The spatial extent of H₃SiLi from density matrices under an energy cap

H₃SiLi has Si–Li in that order along the threefold axis z, and one H in the yz plane. It has Si–H = 1.51 Å, Si–Li = 2.47 Å and ∠HSiLi = 116°. Ĥ is the Coulomb Hamiltonian of 8 electrons (12 more are frozen) in 8 orbitals: 5a₁² 2e⁴ 6a₁² of Hartree–Fock (RHF) in cc-pVDZ, and the span of their 4 most occupied MP2 natural virtuals. Its rounded integrals define a finite-basis problem, not the continuum one. Energies are in mEh, with totals counted from E(RHF) = −298.099 Eh. The Fock levels are 5a₁ −643 (52% on Si), 2e −408 (60% on H), 6a₁ −280 (66% on Si), 3e 321 (55% on Si), 7a₁ 345 and 8a₁ 498 (52% on Si). Percentages are uncertified weights of orbitals on sets of like atoms and, below, of vectors in excitations i → a of the RHF determinant (only the largest are listed).

ψ is the lowest of 924 ¹A′ states (in Cs), and A is the spatial extent, Σr² over the 8 active electrons, about the centre of nuclear charge (in a₀²). Operators are projected on these states. Enclose ⟨A⟩ in ψ by semidefinite programs over the 616 elements of the one- and two-electron density matrices, given the electron number N, the spin S and an upper bound U on the energy. Bounds are rounded outwards. Widths are taken from the printed bounds; other table entries, intermediate steps and diagnostics use unrounded values.

The one-electron matrix of A has the rounded eigenvalues 3.45, 7.11, 7.43 (×2), 11.59 (×2), 11.79, 19.84. Filling the unrounded ones from either end with 4 pairs gives A₋ = 50.8 ≤ A ≤ A₊ = 109.7. Shell by shell, RHF gives 2×7.884 (5a₁) + 4×10.520 (2e) + 2×10.017 (6a₁) ≈ 77.88. Every state has ⟨O†O⟩ ≥ 0 for O ~ aa (D), a†a† (Q) and a†a (G), and ⟨O†O + OO†⟩ ≥ 0 for aaa (T1). For O ~ a†a that keep its spin and spatial symmetry, the eigenstate ψ also obeys 16 Brillouin equations ⟨[Ĥ, O]⟩ = 0 (B) and, being the lowest, stability, ⟨[O†, [Ĥ, O]]⟩ ≥ 0 (St). So ⟨A⟩ lies between the extremes of A over all density matrices that pass these tests and have ⟨Ĥ⟩ ≤ U; no gap is needed. With U = −43.21, from full CI, verified dual solutions give these intervals, whose widths are in units of 0.191, the distance from RHF's 77.880 to the uncertified true 77.689:
conditions | largest block | seconds | energy ≥ | ⟨A⟩ | width
D and occupations ≤ 2 | 24 | 0.41 | −1781 | [55.3, 108.8] | 280
DQ | 24 | 0.57 | −149 | [69.5, 86.9] | 91
DQG | 40 | 1.0 | −59 | [74.3, 81.5] | 38
DQG + B | 40 | 0.91 | −59 | [77.1, 78.5] | 7.3
DQG + T1 | 94 | 3.1 | −47.7 | [75.7, 79.7] | 21
DQG + T1 + B | 94 | 2.7 | −47.7 | [77.34, 78.04] | 3.7

B removes 81% of the DQG width. It cannot raise the energy bound, since the relaxed set is closed under orbital rotations. T1 takes the distance from that bound to U from 15.79 to 4.49, for which a square-root law predicts a width of 7.2×√(4.49/15.79) ≈ 3.8; it is 4. Keeping occupations between 0 and 2, DQG + B gives [76.9, 78.7] without D, [76.6, 78.7] without Q and [74.4, 82.8] without G.

On states of this N and S, with the squares O†O sorted by O's spin, the DQG certificates read, with rounded multipliers, A − 74.3 ⪰ 0.112(U − Ĥ) + squares, whose mean in ψ includes 43% from singlet G, 24% from triplet G and 12% from singlet D; and 81.5 − A ⪰ 0.125(U − Ĥ) + squares, whose mean in ψ includes 41% from singlet G, 24% from triplet G and 15% from singlet D. DQG's extreme one-electron density matrices (uncertified) differ most in:
element | of A | at the minimum | in ψ | at the maximum
6a₁–7a₁ | 7.04 | −0.196 | 0.001 | 0.225
2e–3e | 1.82 | −0.065 | −0.020 | 0.010
5a₁–7a₁ | 2.06 | −0.035 | −0.001 | 0.020
5a₁–8a₁ | 2.26 | −0.051 | −0.015 | 0.003
The minimum has |⟨[Ĥ, O]⟩| = 220 for the rotation of 6a₁ into 7a₁, and a violated doublet T1 condition, led by a(6a₁) a(6a₁) a(3e). The maximum has |⟨[Ĥ, O]⟩| = 230 for the rotation of 6a₁ into 7a₁, and a violated doublet T1 condition, led by a(6a₁) a(6a₁) a(3e).

Looser caps give these intervals, beside the extremes over genuine states under the same cap:
cap U | all ¹A′ states (uncertified) | DQG | DQG + B | DQG + B + St
none | – | [50.8, 109.7] | [65.1, 98.1] | [68.8, 89.5]
0 (RHF) | [71.9, 84.1] | [71.2, 85.2] | [76.3, 79.5] | [76.3, 79.5]
−41.8 (CISD) | [76.6, 78.8] | [74.1, 81.7] | [77.0, 78.6] | [77.0, 78.6]
−43.21 (full CI) | [77.61, 77.77] | [74.3, 81.5] | [77.1, 78.5] | [77.1, 78.5]

Under the RHF and CISD caps, DQG + B gives a narrower interval than perfect knowledge of which density matrices belong to states would. With no cap, B and St leave 35% of DQG's interval, and B alone 56%. Every interval contains the RHF value, 77.87995, so the direction of the correlation shift is not decided.